An expectation value from energy bounds for a cubic potential in four dimensions

(a) A particle in four dimensions has H = −∇² + V with V = 9r³ − r²/4 − 2r (ħ²/2m = 1). E₀ is its lowest energy with angular momentum ℓ = 2. Enclose ⟨r⟩₀, the average in the eigenstate of energy E₀.
(b) As in (a), with V = 9r³ − r²/4 − 9r.

Bounds are rounded outwards (lower ones down, upper ones up). Gaps and percentages come from the rounded numbers as printed.

(a) Writing ψ = r²Yf(r), with Y a spherical harmonic, makes f a radial function in 8 dimensions, with ∇²f = f″ + 7f′/r and weight r⁷.

If H + λO ≥ e, then E₀ + λ⟨O⟩₀ ≥ e. With an upper bound on E₀, each sign of λ bounds ⟨O⟩₀ from one side. Here O = r. The state f = e^(−a²r²/2) has ⟨rⁿ⁺²⟩/⟨rⁿ⟩ = (n + 8)/(2a²) and ⟨r⟩ = 35√π/(32a), and kinetic energy 4a². So ⟨H⟩ = 4a² + 2835√π/(64a³) − 1/a² − 35√π/(16a), which has a minimum near a = 1.94, and a = 23/12 gives E₀ ≤ 529/36 + 76545√π/12167 − 144/529 − 105√π/92 < 23.551. That decimal is used below.

For real W(r), integrating ‖f′ + Wf‖² by parts gives H = A†A + U, with A = d/dr + W and U = V + div W − W², where div W = W′ + 7W/r (it is enough to treat f that vanish near r = 0). As A†A ≥ 0, H ≥ inf U, and a number lies under U if the difference can be written with no negative term.

With λ = 6, V becomes 9r³ − r²/4 + 4r. For W = 77r/15 − 53/30 + 3/(5r),
  div W = 616/15 − 371/(30r) + 18/(5r²) and W² = 5929r²/225 − 4081r/225 + 8353/900 − 53/(25r) + 9/(25r²)
  U = 9r³ − 23941r²/900 + 4981r/225 + 28607/900 − 1537/(150r) + 81/(25r²)
  r²(U − 1171/40) = 9r⁵ − 23941r⁴/900 + 4981r³/225 + 4519r²/1800 − 1537r/150 + 81/25 = (r − 9/8)²[(r − 2/3)²(9r + 423163/74925) + (16/14985)(r − 41/6)²] + 169r³/77760 + 107r²/8640 ≥ 0
so H + 6O ≥ 1171/40 = 29.275. Hence ⟨O⟩₀ ≥ (1171/40 − 23.551)/6 = 477/500 = 0.954.

With λ = −6, V becomes 9r³ − r²/4 − 8r. For W = 21r/4 − 3 + 1/r,
  div W = 42 − 21/r + 6/r² and W² = 441r²/16 − 63r/2 + 39/2 − 6/r + 1/r²
  U = 9r³ − 445r²/16 + 47r/2 + 45/2 − 15/r + 5/r²
  r²(U − 1097/64) = 9r⁵ − 445r⁴/16 + 47r³/2 + 343r²/64 − 15r + 5 = (r − 3/4)²[9r(r − 6/5)² + (583/80)(r − 1163/1060)² + 76933/848000] + 59/4096 ≥ 0
so H − 6O ≥ 1097/64 > 17.140. Hence ⟨O⟩₀ ≤ (1097/64 − 23.551)/(−6) = 51283/48000 < 1.069.

So 0.954 ≤ ⟨r⟩₀ ≤ 1.069, a gap of 48% of the observable's standard deviation (0.242). Numerically (uncertified) ⟨r⟩₀ ≈ 1.0074. On the same scale the lower bound misses it by 22%, and the upper by 25%.

(b) The state f = e^(−a²r²/2) has ⟨rⁿ⁺²⟩/⟨rⁿ⟩ = (n + 8)/(2a²) and ⟨r⟩ = 35√π/(32a), and kinetic energy 4a². So ⟨H⟩ = 4a² + 2835√π/(64a³) − 1/a² − 315√π/(32a), which has a minimum near a = 1.85, and a = 9/5 gives E₀ ≤ 324/25 + 4375√π/576 − 25/81 − 175√π/32 < 16.43. That decimal is used below.

With λ = 12, V becomes 9r³ − r²/4 + 3r. For W = 51r/10 − 9/5 + 3/(5r),
  div W = 204/5 − 63/(5r) + 18/(5r²) and W² = 2601r²/100 − 459r/25 + 234/25 − 54/(25r) + 9/(25r²)
  U = 9r³ − 1313r²/50 + 534r/25 + 786/25 − 261/(25r) + 81/(25r²)
  r²(U − 5093/180) = 9r⁵ − 1313r⁴/50 + 534r³/25 + 2831r²/900 − 261r/25 + 81/25 = (r − 2/3)²[9r(r − 6/5)² + (367/50)(r − 1096/1101)² + 119/22020] + 2/405 ≥ 0
so H + 12O ≥ 5093/180 > 28.294. Hence ⟨O⟩₀ ≥ (5093/180 − 16.43)/12 = 5339/5400 > 0.988.

With λ = −12, V becomes 9r³ − r²/4 − 21r. For W = 57r/10 − 99/20 + 17/(10r),
  div W = 228/5 − 693/(20r) + 51/(5r²) and W² = 3249r²/100 − 5643r/100 + 17553/400 − 1683/(100r) + 289/(100r²)
  U = 9r³ − 1637r²/50 + 3543r/100 + 687/400 − 891/(50r) + 731/(100r²)
  r²(U − 203/72) = 9r⁵ − 1637r⁴/50 + 3543r³/100 − 3967r²/3600 − 891r/50 + 731/100 = (r − 4/3)²[(r − 5/6)²(9r + 129/50) + (92/25)(r − 19/24)²] + 199/8100 ≥ 0
so H − 12O ≥ 203/72 > 2.819. Hence ⟨O⟩₀ ≤ (203/72 − 16.43)/(−12) = 24499/21600 < 1.135.

So 0.988 ≤ ⟨r⟩₀ ≤ 1.135, a gap of 59% of the observable's standard deviation (0.248). Numerically (uncertified) ⟨r⟩₀ ≈ 1.0585. On the same scale the lower bound misses it by 28%, and the upper by 31%.